Bound states of a waveguide junction with four leads

· ↑ ·
← A →
· ↓ ·

The lettered column is 3 wide, and the row is 2 high. Each arrow continues its row or column to infinity. With hard walls, bound the eigenvalues λₙ of −∇² below the continuum.

Bounds are rounded outwards (lower ones down, upper ones up). Gaps and percentages come from the printed numbers.

The leads are 2 and 3 wide, so the continuum's edge is π²/9 = 1.096623. Cutting off the leads and separating these pieces, with Neumann conditions on all sides that aren't entirely wall, can only lower any level that lies below the edge:

piece | size | hard on | levels/π²
A | 3×2 | no side | 0 + 0 = 0; too high: (1/3)² + 0 = 1/9

With one value below 1/9, at most one level lies there. Hard walls around A give 13/36, too high to show binding.

Cut each lead off. A hard wall at the cut raises the levels. A Robin wall with the coefficient κ = √(t − ε), where t is that lead's threshold, can only lower any level that lies below the energy ε. With ε at the edge, finite elements (Lehmann–Goerisch from below, Ritz from above) bracket the count:

lead kept, in widths | Robin levels ≥ | hard levels ≤ | count | time
0 | 0.4782, 2.223 | 3.566 | 0 to 1 | 0.2 s
1/2 | 0.8875, 1.471 | 1.160 | 0 to 1 | 0.2 s
3/2 | 0.9498, 1.176 | 0.9692, 1.416 | 1 | 0.3 s

Putting ε at the level gives the lower bound below, and trial tails that decay at the rate κ give the upper one. Binding is the edge minus the upper bound.

n | widest lead's κ | lower | upper | binding/edge | gap/binding
1 | 0.3716 | 0.958461 | 0.958485 | 12.6% | 0.017%

So exactly one level lies below the edge.